Counting the levels of a sum of inverse powers

In the continuum in three dimensions, H = −∇² + V(r) (ħ = 1, mass ½), with V(r) = −2/r − 0.25/r^(3/2). For E = −0.013, −0.02 and −0.05, limit the number N(ℓ) of levels below E with angular momentum ℓ, and the total Σ(2ℓ + 1)N(ℓ).

Limits and their constants are rounded outwards to the digits shown (lower ones down, upper ones up), before being turned into whole counts. The tables' limits and the percentages come from the printed numbers.

In t = ln r, N(ℓ) counts the levels of −d²/dt² − q below −λ², where λ = ℓ + ½ and q = r²(E − V). At E = −0.013, q = 0.25√r + 2r − 0.013r², which peaks at r ≈ 77 and vanishes at 155. As q ≤ 79.12 ≤ 9.5², only ℓ ≤ 8 can count (Hardy). Each nodal interval needs its own share of ∫q₊^p dt, where q₊ = max(q, 0) (Bargmann for p = 1, otherwise Glaser–Martin–Grosse–Thirring):
∫q₊ dt ≈ 160.063, times 1/2, gives N ≤ 80.04/λ
∫q₊² dt ≈ 8408.1, times 3/16, gives N ≤ 1577/λ³
∫q₊⁴ dt ≈ 3.6048×10⁷, times 945/8192, gives N ≤ 4159000/λ⁷
∫√q₊ dt ≈ 28.911, times 2/π, gives N ≤ 18.41, as V is monotonic (Calogero–Cohn)
Solvable wells in t, with y ∝ r^b, give both limits. Morse's c + A(2y − y²) has ⌈(√A − √(λ² − c))/|b| − ½⌉ levels. A negative count means none. Interval arithmetic proves:
(a) Aimed at ℓ = 0, y = r/77 allows q ≥ −0.03 + 79(2y − y²), so N ≥ ⌈8.388 − √(λ² + 0.03)⌉.
(b) Aimed at ℓ = 6, y = r/77 allows q ≤ 4.22 + 75(2y − y²), so N ≤ ⌈8.161 − √(λ² − 4.22)⌉ for λ² > 4.22.
(c) Aimed at ℓ = 0, y = r/84 allows q ≤ 0.14 + 89(2y − y²), so N ≤ ⌈8.934 − √(λ² − 0.14)⌉.
The table has the three integral limits that depend on λ, which are to be rounded down, and the lettered ones, which are to be rounded up. Then come the range that all the limits prove, Calogero and Cohn's included, and the true N from a validated node count.
ℓ | p=1 | p=2 | p=4 | (a) | (b) | (c) | proved | N
0 | 160.1 | 12700 | 533000000 | 7.85 | none | 8.61 | 8–9 | 9
1 | 53.4 | 468 | 244000 | 6.87 | none | 7.49 | 7–8 | 7
2 | 32.1 | 101 | 6820 | 5.88 | 6.74 | 6.47 | 6–7 | 6
3 | 22.9 | 36.8 | 647 | 4.88 | 5.33 | 5.46 | 5–6 | 5
4 | 17.8 | 17.4 | 112 | 3.88 | 4.16 | 4.45 | 4–5 | 4
5 | 14.6 | 9.48 | 27.4 | 2.88 | 3.06 | 3.45 | 3–4 | 3
6 | 12.4 | 5.75 | 8.49 | 1.88 | 1.995 | 2.45 | 2 | 2
7 | 10.7 | 3.74 | 3.12 | 0.88 | 0.95 | 1.45 | 1 | 1
8 | 9.42 | 2.57 | 1.30 | −0.12 | −0.08 | 0.45 | 0 | 0
The total, 205, is bracketed by 8 + 21 + 30 + 35 + 36 + 33 + 26 + 15 = 204 and 9 + 24 + 35 + 42 + 45 + 44 + 26 + 15 = 240. For ℓ ≤ 8, Bargmann alone allows 1399, and all the integrals 667. Numerically, as λ rises from ½, N drops at λ ≈ 0.54, 1.49, 2.46, 3.44, 4.43, 5.42, 6.41, 7.40 and 8.40. These have Σλ ≈ 39.99 and Σλ³ ≈ 1567, which are 50% and 99% of their Lieb–Thirring limits, 80.04 and 1577.

At E = −0.02, q = 0.25√r + 2r − 0.02r², which peaks at r ≈ 50 and vanishes at 101. As q ≤ 51.78 ≤ 7.5², only ℓ ≤ 6 can count. The integrals are about 105.02, 3606.3, 6618200 and 23.533, so N ≤ 52.51/λ, 676.2/λ³, 763500/λ⁷ and 14.99.
(a) Aimed at ℓ = 0, y = r/50 allows q ≥ 51(2y − y²), so N ≥ ⌈6.641 − λ⌉.
(b) Aimed at ℓ = 4, y = r/50 allows q ≤ 2.94 + 49(2y − y²), so N ≤ ⌈6.500 − √(λ² − 2.94)⌉ for λ² > 2.94.
(c) Aimed at ℓ = 0, y = r/55 allows q ≤ 0.15 + 58(2y − y²), so N ≤ ⌈7.116 − √(λ² − 0.15)⌉.
ℓ | p=1 | p=2 | p=4 | (a) | (b) | (c) | proved | N
0 | 105.1 | 5410 | 97800000 | 6.14 | none | 6.80 | 7 | 7
1 | 35.1 | 201 | 44700 | 5.14 | none | 5.67 | 6 | 6
2 | 21.1 | 43.3 | 1260 | 4.14 | 4.69 | 4.65 | 5 | 5
3 | 15.1 | 15.8 | 119 | 3.14 | 3.45 | 3.64 | 4 | 4
4 | 11.7 | 7.43 | 20.5 | 2.14 | 2.34 | 2.64 | 3 | 3
5 | 9.55 | 4.07 | 5.02 | 1.14 | 1.28 | 1.63 | 2 | 2
6 | 8.08 | 2.47 | 1.56 | 0.14 | 0.24 | 0.63 | 1 | 1
The total is exactly 7 + 18 + 25 + 28 + 27 + 22 + 13 = 140.

At E = −0.05, q = 0.25√r + 2r − 0.05r², which peaks at r ≈ 20 and vanishes at 40.8. As q ≤ 21.13 ≤ 5.5², only ℓ ≤ 4 can count. The integrals are about 43.178, 603.31, 184140 and 15.288, so N ≤ 21.59/λ, 113.2/λ³, 21250/λ⁷ and 9.74.
(a) Aimed at ℓ = 0, y = r/20 allows q ≥ 21(2y − y²), so N ≥ ⌈4.082 − λ⌉.
(b) Aimed at ℓ = 3, y = r/20 allows q ≤ 2.19 + 19(2y − y²), so N ≤ ⌈3.859 − √(λ² − 2.19)⌉ for λ² > 2.19.
(c) Aimed at ℓ = 0, y = r/22 allows q ≤ 0.09 + 24(2y − y²), so N ≤ ⌈4.399 − √(λ² − 0.09)⌉.
ℓ | p=1 | p=2 | p=4 | (a) | (b) | (c) | proved | N
0 | 43.2 | 906 | 2720000 | 3.58 | none | 3.999 | 4 | 4
1 | 14.4 | 33.6 | 1250 | 2.58 | 3.62 | 2.93 | 3 | 3
2 | 8.64 | 7.25 | 34.9 | 1.58 | 1.85 | 1.92 | 2 | 2
3 | 6.17 | 2.65 | 3.31 | 0.58 | 0.69 | 0.92 | 1 | 1
4 | 4.80 | 1.25 | 0.57 | −0.42 | −0.39 | −0.09 | 0 | 0
The total is exactly 4 + 9 + 10 + 7 = 30.